Which occupied and virtual blocks of T1 and T2 matter: the valence electrons of CCl⁺ at 2.00 Å

CCl⁺, with its nuclei 2.00 Å apart along z. We keep 10 electrons in 8 localized RHF/cc-pVDZ orbitals, and freeze the other 12. Filled in the mean field: 1 = s(Cl), 2 = s(C), 3 = px(Cl), 4 = py(Cl), 5 = σ(C–Cl). Empty: 6 = σ*(C–Cl), 7 = px(C), 8 = py(C).

H = Σ h_pq E_pq + ½ Σ (pq|rs)(E_pq E_rs − δ_qr E_ps), where E_pq = a_p†a_q + b_p†b_q, and a and b annihilate up and down electrons. Our bounds are for this finite model, defined by these rounded integrals, with h_pq = h_qp, (pq|rs) = (qp|rs) = (rs|pq) and all others zero. Repulsion integrals under 12 were replaced by their mean field. All energies are in millihartree.
h11 = −4950, h22 = −3913, h33 = −4360, h44 = −4360, h55 = −4671, h66 = −4117, h77 = −3763, h88 = −3763, h12 = −16, h15 = −266, h16 = 212, h25 = −252, h26 = −272, h37 = 161, h48 = 161, h56 = 262
(11|11) = 612, (11|22) = 213, (11|33) = 514, (11|44) = 514, (11|55) = 400, (11|66) = 402, (11|77) = 252, (11|88) = 252, (22|22) = 646, (22|33) = 246, (22|44) = 246, (22|55) = 408, (22|66) = 429, (22|77) = 567, (22|88) = 567, (33|33) = 504, (33|44) = 451, (33|55) = 407, (33|66) = 388, (33|77) = 286, (33|88) = 276, (44|44) = 504, (44|55) = 407, (44|66) = 388, (44|77) = 276, (44|88) = 286, (55|55) = 560, (55|66) = 495, (55|77) = 426, (55|88) = 426, (66|66) = 481, (66|77) = 430, (66|88) = 430, (77|77) = 574, (77|88) = 517, (88|88) = 574
(13|13) = 103, (14|14) = 103, (15|15) = 39, (16|16) = 57, (25|25) = 34, (26|26) = 54, (27|27) = 109, (28|28) = 109, (34|34) = 26, (35|35) = 25, (36|36) = 18, (37|37) = 42, (45|45) = 25, (46|46) = 18, (48|48) = 42, (56|56) = 148, (57|57) = 17, (58|58) = 17, (67|67) = 22, (68|68) = 22, (78|78) = 28
(11|15) = −14, (11|16) = 31, (11|26) = 39, (11|37) = −82, (11|48) = −82, (11|56) = −131, (22|16) = −44, (22|25) = −20, (22|26) = −46, (22|37) = 83, (22|48) = 83, (22|56) = 154, (33|15) = 20, (33|16) = −16, (33|25) = 16, (33|26) = 37, (33|37) = −65, (33|48) = −52, (33|56) = −91, (44|15) = 20, (44|16) = −16, (44|25) = 16, (44|26) = 37, (44|37) = −52, (44|48) = −65, (44|56) = −91, (55|15) = 49, (55|16) = −61, (55|25) = 46, (55|26) = 53, (55|56) = 20, (66|15) = 21, (66|16) = −36, (66|25) = 25, (66|26) = 32, (66|56) = 31, (77|15) = 13, (77|16) = −43, (77|25) = 15, (77|37) = 76, (77|48) = 64, (77|56) = 128, (88|15) = 13, (88|16) = −43, (88|25) = 15, (88|37) = 64, (88|48) = 76, (88|56) = 128
(13|17) = −32, (13|35) = 19, (13|36) = −15, (14|18) = −32, (14|45) = 19, (14|46) = −15, (15|16) = −45, (16|56) = −13, (23|27) = 25, (24|28) = 25, (25|26) = 41, (25|56) = 13, (27|35) = 14, (27|57) = 16, (27|67) = 18, (28|45) = 14, (28|58) = 16, (28|68) = 18, (35|36) = −16, (35|67) = 13, (37|48) = 34, (37|56) = 62, (45|46) = −16, (45|68) = 13, (48|56) = 62, (57|67) = 17, (58|68) = 17

We want the energy E of the lowest singlet to within 0.5, using only some blocks of the three-index conditions. A block takes each factor from one class of the mean field's orbitals: occupied (o), {1,2,3,4,5}; virtual (v), {6,7,8}. The variational 2-RDM (two-electron reduced density matrix) lower bound, or bootstrap, is a semidefinite program. Its unknowns are the one- and two-body moments (expectation values), and it minimizes ⟨H⟩ under conditions that the true state meets. The moments that it finds, the minimizer, need not be those of any state. They can be taken real, and averaged over spin rotations and the changes of orbitals' signs that leave H unchanged. We start with the sum rules ⟨N⟩ = 10, ⟨E_pq N⟩ = 10⟨E_pq⟩ and ⟨S²⟩ = 0, and with ⟨O†O⟩ ≥ 0 for every O that removes two electrons (the P condition), adds two (Q) or moves one (G). At each step we try further conditions, shortlist them, and from that list keep the cheapest that meets the target, or else the cheapest that gains at least nine tenths as much as the best. A new block can be a matrix of its own, or share one with other blocks, which adds the entries between them. If it joins the last matrix that we kept, we count only the rise in cost.

For orbital 1, say, α1 = a1†a1, β1 = b1†b1, α1′ = 1 − α1, n1 = E11, m1 = 2 − n1, S1 is its spin, and z1 and d1 project on zero and double occupation. A configuration lists the number of electrons in each orbital. The upper bound comes from a trial state, here the lowest singlet eigenvector, at −27283.99. Its main configurations, with their weights rounded down, are 22222000 76.0%, 22122010 3.7%, 22212001 3.7%, 22121110 2.7%, 22211101 2.7%, 22112011 1.6%. Numbers are computed in floating point unless they are called proved. Proved bounds are rounded outwards. Unproved energies and gains can be off by 1 in their last digit, as we round them so that they add up. Working uses the printed numbers, an expectation value given without working uses the unrounded moments, and a 0 may be a small number rounded.

Step 1. P, Q and G give −27302.52, which leaves a gap of 18.53. We show a few of the moments, rounded, in units of 10⁻³. We mostly pick ones that differ a lot from the trial state's, or that a test below depends on.
moment | meaning | trial state | minimizer
n7 | electrons in px(C) | 144 | 203
n8 | electrons in py(C) | 144 | 203
z2 | s(C) empty | 38 | 52
m2n6 | holes in s(C) times electrons in σ*(C–Cl) | 37 | 124
m5n6 | holes in σ(C–Cl) times electrons in σ*(C–Cl) | 125 | 177
S2·S4 | spin correlation of s(C) and py(Cl) | 0 | −12
E65² | a pair from σ(C–Cl) to σ*(C–Cl) | −181 | −242
Against the trial state, the minimizer changes the terms of H that move no electrons by +40.6. Among the others, it saves most on moving a pair from σ(C–Cl) to σ*(C–Cl) (−9.1), then an electron from s(C) to σ*(C–Cl) (−8.0), then an electron from px(Cl) to px(C) (−7.7).
With K = n6 + n7 + n8 electrons excited, ⟨K(K − 1)⟩/⟨K⟩ would be 1 for double excitations alone. It is 0.95 in the trial state and 1.59 in the minimizer, whose excitations come in larger bunches.

To find the numbered tests, we scan thousands of simple three-index inequalities at the minimizer, and pick a few that it breaks, favouring short ones with a large estimated gain.

Erdahl's T1 condition is ⟨O†O + OO†⟩ ≥ 0 for any sum O of products of three annihilators. The three-body terms cancel.
(1) This tests a diagonal element of T1 on s(C), σ(C–Cl) and σ*(C–Cl), with u = a2a5a6, writing (u,v) for ⟨u†v + vu†⟩.
(u,u) = ⟨α2α5α6 + α2′α5′α6′⟩ = ⟨α6 + α2′α5′ − α2′α6 − α5′α6⟩ = 79 + 9 − 35 − 62 = −9, which is impossible. The trial state gives 2.9.

T2 is like T1, but for products of a creator followed by two annihilators.
(2) This tests the amplitude for moving an electron from s(C) to σ*(C–Cl) with the T2 operators u = b2†a2a4, v = b2†a4a6 and w = b5†a2a4.
(u,u) = ⟨α2β2′α4 + α2′β2α4′⟩ = ⟨β2′ − α2′β2′ + α2′α4′ − β2′α4′⟩ = 66 − 52 + 19 − 27 = 6
(v,v) = ⟨β2′α4α6 + β2α4′α6′⟩ = ⟨α4′ − β2′α4′ + β2′α6 − α4′α6⟩ = 75 − 27 + 27 − 14 = 61
(w,w) = ⟨α2α4β5′ + α2′α4′β5⟩ = ⟨β5′ + α2′α4′ − α2′β5′ − α4′β5′⟩ = 63 + 19 − 10 − 14 = 58
(u,v) = ⟨−a6†a2β2′ + a6†a2α4′⟩ = −(−11) + 13 = 24
(u,w) = ⟨−b5†b2 + b5†b2α2′ + b5†b2α4′⟩ = −26 + 3 + 4 = −19
(v,w) = ⟨a6†b5†b2a2⟩ = −14
For O = 4u − v + w, (O,O) = 16(6) + 61 + 58 − 8(24) + 8(−19) − 2(−14) = −101, which is impossible. The trial state gives 26.5.

A condition's cost is its number of Lagrange multipliers: one for an equation or inequality, and r(r + 1)/2 for each spin block with r rows, which makes 6304 for P, Q and G. Its least eigenvalue is that of its matrix at the current minimizer, in the moments' units, with a row for each distinct product of operators. Its gain is the rise in the bound when we add it and solve again.
condition | cost | least eigenvalue | gain
T1 on ooo | 875 | 800 | 0.00
T1 on oov | 3315 | −12 | 0.66
T1 on ovv | 1155 | −12 | 0.61
T1 on vvv | 37 | 787 | 0.00
T2 on o†oo | 9150 | −3.1 | 0.38
T2 on o†ov | 14175 | −10 | 1.05
T2 on o†vv | 1155 | 770 | 0.00
T2 on v†oo | 3315 | 782 | 0.00
T2 on v†ov | 5130 | −4.5 | 0.41
T2 on v†vv | 423 | 33 | 0.00
We keep T2 on o†ov, and the gap falls to 17.48.

Step 2.
moment | meaning | trial state | minimizer
d6 | σ*(C–Cl) doubly occupied | 20 | 37
n7 | electrons in px(C) | 144 | 200
n8 | electrons in py(C) | 144 | 200
z2 | s(C) empty | 38 | 54
E65² | a pair from σ(C–Cl) to σ*(C–Cl) | −181 | −248
⟨K(K − 1)⟩/⟨K⟩ is 1.51, against 0.95 in the trial state.

(3) This tests the amplitude for moving an electron from s(C) to σ(C–Cl) with the T2 operators u = b2†a2a6, v = b6†a5a6 and w = b6†a2a6.
(u,u) = ⟨α2β2′α6 + α2′β2α6′⟩ = ⟨α2′ − α2′β2′ − α2′α6 + β2′α6⟩ = 67 − 54 − 35 + 27 = 5
(v,v) = ⟨α5α6β6′ + α5′α6′β6⟩ = ⟨α6 − α5′α6 + α5′β6 − α6β6⟩ = 79 − 61 + 28 − 37 = 9
(w,w) = ⟨α2α6β6′ + α2′α6′β6⟩ = ⟨α6 − α2′α6 + α2′β6 − α6β6⟩ = 79 − 35 + 27 − 37 = 34
(u,v) = ⟨−a2†b6†b2a5⟩ = 0
(u,w) = ⟨b6†b2α2′ − b6†b2α6⟩ = −12 − 1 = −13
(v,w) = ⟨a5†a2α6 − a5†a2β6⟩ = 22 − 3 = 19
For O = 3u − 3v + 2w, (O,O) = 9(5) + 9(9) + 4(34) − 18(0) + 12(−13) − 12(19) = −122, which is impossible. The trial state gives 32.

From here on we list a block on its own only if its least eigenvalue is negative, and among the six lowest for single blocks. We try only a few shared matrices: up to five that add a block to the last matrix that we kept and, from step 3, up to two that pair new blocks of the other type, T1 or T2. Where there are more to choose from, we compare their least eigenvalues, and favour low ones. We solve with 14 conditions, and list 9.
condition | cost | least eigenvalue | gain
T1 on oov | 3315 | −11 | 0.58
T1 on ovv | 1155 | −1.6 | 0.02
T2 on o†oo | 9150 | −0.01 | 0.00
T2 on v†ov | 5130 | −3.8 | 0.19
T2 on o†ov and o†oo in one matrix | 31650 | −12 | 3.61
T2 on o†ov and o†vv in one matrix | 9030 | −4.6 | 0.54
T2 on o†ov and v†oo in one matrix | 16815 | −6.4 | 1.40
T2 on o†ov and v†ov in one matrix | 22005 | −13 | 3.96
T2 on o†ov and v†vv in one matrix | 5148 | −4.1 | 0.24
The last addition has cut the gain of T1 on ovv from 0.61 to 0.02. We keep T2 on o†ov and v†ov in one matrix, and the gap falls to 13.52.

Step 3. The unit is now 10⁻⁴.
moment | meaning | trial state | minimizer
n7 | electrons in px(C) | 1437 | 1861
n8 | electrons in py(C) | 1437 | 1861
m3n7 | holes in px(Cl) times electrons in px(C) | 1235 | 1791
E65² | a pair from σ(C–Cl) to σ*(C–Cl) | −1806 | −2277
E72² | a pair from s(C) to px(C) | −2388 | −2652
⟨K(K − 1)⟩/⟨K⟩ is 1.36, against 0.95 in the trial state.

(4) This tests the amplitude for moving a pair from s(C) to px(C) with the T1 operators u = a3a7b7, v = a2b2a3 and w = a3a8b8.
(u,u) = ⟨α3α7β7 + α3′α7′β7′⟩ = ⟨α3′ − α3′α7 − α3′β7 + α7β7⟩ = 699 − 697 − 198 + 362 = 166
(v,v) = ⟨α2β2α3 + α2′β2′α3′⟩ = ⟨1 − α2′ − β2′ − α3′ + α2′β2′ + α2′α3′ + β2′α3′⟩ = 10000 − 607 − 607 − 699 + 471 + 143 + 167 = 8868
(w,w) = ⟨α3α8β8 + α3′α8′β8′⟩ = ⟨α3′ − α3′α8 − α3′β8 + α8β8⟩ = 699 − 173 − 98 + 362 = 790
(u,v) = ⟨a7†b7†b2a2⟩ = −1326
(u,w) = ⟨a8†b8†b7a7⟩ = 71
(v,w) = ⟨a8†b8†b2a2⟩ = −1326
For O = 5u + v + w, (O,O) = 25(166) + 8868 + 790 + 10(−1326) + 10(71) + 2(−1326) = −1394, which is impossible. The trial state gives 1114.

We solve with 14 conditions, and list 8.
condition | cost | least eigenvalue | gain
T1 on oov | 3315 | −25 | 0.05
T2 on o†oo | 9150 | −0.10 | 0.00
T2 on o†ov, v†ov and o†oo in one matrix | 45150 | −91 | 3.41
T2 on o†ov, v†ov and o†vv in one matrix | 13755 | −156 | 0.98
T2 on o†ov, v†ov and v†oo in one matrix | 24915 | −57 | 2.58
T2 on o†ov, v†ov and v†vv in one matrix | 7983 | −25 | 0.16
T1 on ooo and ovv in one matrix | 3980 | −111 | 0.57
T1 on oov and vvv in one matrix | 3982 | −66 | 0.39
We keep T2 on o†ov, v†ov and o†oo in one matrix, and the gap falls to 10.11.

Step 4.
moment | meaning | trial state | minimizer
n7 | electrons in px(C) | 1437 | 1766
n8 | electrons in py(C) | 1437 | 1766
n7n8 | electrons in px(C) times electrons in py(C) | 326 | 857
E65 | an electron from σ(C–Cl) to σ*(C–Cl) | −2138 | −2260
E73 | an electron from px(Cl) to px(C) | 1873 | 1864
Against the trial state, the minimizer changes the terms of H that move no electrons by +29.5. Among the others, it saves most on moving an electron from σ(C–Cl) to σ*(C–Cl) (−6.9), then an electron from px(Cl) to px(C) (−5.0), then an electron from py(Cl) to py(C) (−5.0).
⟨K(K − 1)⟩/⟨K⟩ is 1.32, against 0.95 in the trial state.

We solve with 12 conditions, and list 5.
condition | cost | least eigenvalue | gain
T2 on o†ov, v†ov, o†oo and o†vv in one matrix | 20130 | −161 | 4.41
T2 on o†ov, v†ov, o†oo and v†oo in one matrix | 35790 | −82 | 3.94
T2 on o†ov, v†ov, o†oo and v†vv in one matrix | 11808 | −25 | 0.60
T1 on ooo and ovv in one matrix | 3980 | −87 | 0.48
T1 on oov and ovv in one matrix | 8295 | −38 | 0.08
We keep T2 on o†ov, v†ov, o†oo and o†vv in one matrix, and the gap falls to 5.70.

Step 5.
moment | meaning | trial state | minimizer
m5 | holes in σ(C–Cl) | 980 | 1131
n7 | electrons in px(C) | 1437 | 1650
n8 | electrons in py(C) | 1437 | 1650
E65 | an electron from σ(C–Cl) to σ*(C–Cl) | −2138 | −2215
E73 | an electron from px(Cl) to px(C) | 1873 | 1866

We solve with 10 conditions, and list 4.
condition | cost | least eigenvalue | gain
T2 on o†ov, v†ov, o†oo, o†vv and v†oo in one matrix | 39615 | −40 | 2.23
T2 on o†ov, v†ov, o†oo, o†vv and v†vv in one matrix | 13158 | −29 | 2.28
T1 on oov and ovv in one matrix | 8295 | −2.6 | 0.00
T1 on ooo and ovv in one matrix | 3980 | 0.09 | 0.00
We keep T2 on o†ov, v†ov, o†oo, o†vv and v†vv in one matrix, and the gap falls to 3.42.

Step 6.
moment | meaning | trial state | minimizer
m5 | holes in σ(C–Cl) | 980 | 1086
n7 | electrons in px(C) | 1437 | 1568
n8 | electrons in py(C) | 1437 | 1568
E65 | an electron from σ(C–Cl) to σ*(C–Cl) | −2138 | −2145
E65² | a pair from σ(C–Cl) to σ*(C–Cl) | −1806 | −1942

We solve with 8 conditions, and list 3.
condition | cost | least eigenvalue | gain
T2 on o†ov, v†ov, o†oo, o†vv, v†vv and v†oo in one matrix | 41910 | −24 | 1.34
T1 on ooo and ovv in one matrix | 3980 | −0.81 | 0.00
T1 on ooo and oov in one matrix | 7490 | 0.14 | 0.00
We keep T2 on o†ov, v†ov, o†oo, o†vv, v†vv and v†oo in one matrix, and the gap falls to 2.08.

In one more step we solve with 6 conditions, but find none that narrows the gap, so we stop.

T2′ extends T2 by letting each of its two squares add its own single annihilators, on any of the same orbitals, to O.
These six additions cost 156528, and fall short of the target. For comparison, P, Q and G would leave 11.72 with all of T1 at a cost of 15792, or 2.08 with all of T2′ at a cost of 164856.

For the conditions that we kept, the Lagrange multipliers write H as a constant plus terms with nonnegative expectation values (a sum-of-squares certificate, too long to print). Rounding them and the trial state, checking in exact arithmetic and rounding the result outwards proves −27286.07 ≤ E ≤ −27283.99.
Evaluating the certificate in the trial state shows where the remaining gap is, rounded so as to add up: 0.22 in Q and 1.86 in T2 on o†ov, v†ov, o†oo, o†vv, v†vv and v†oo in one matrix. The other conditions have under 0.01 each.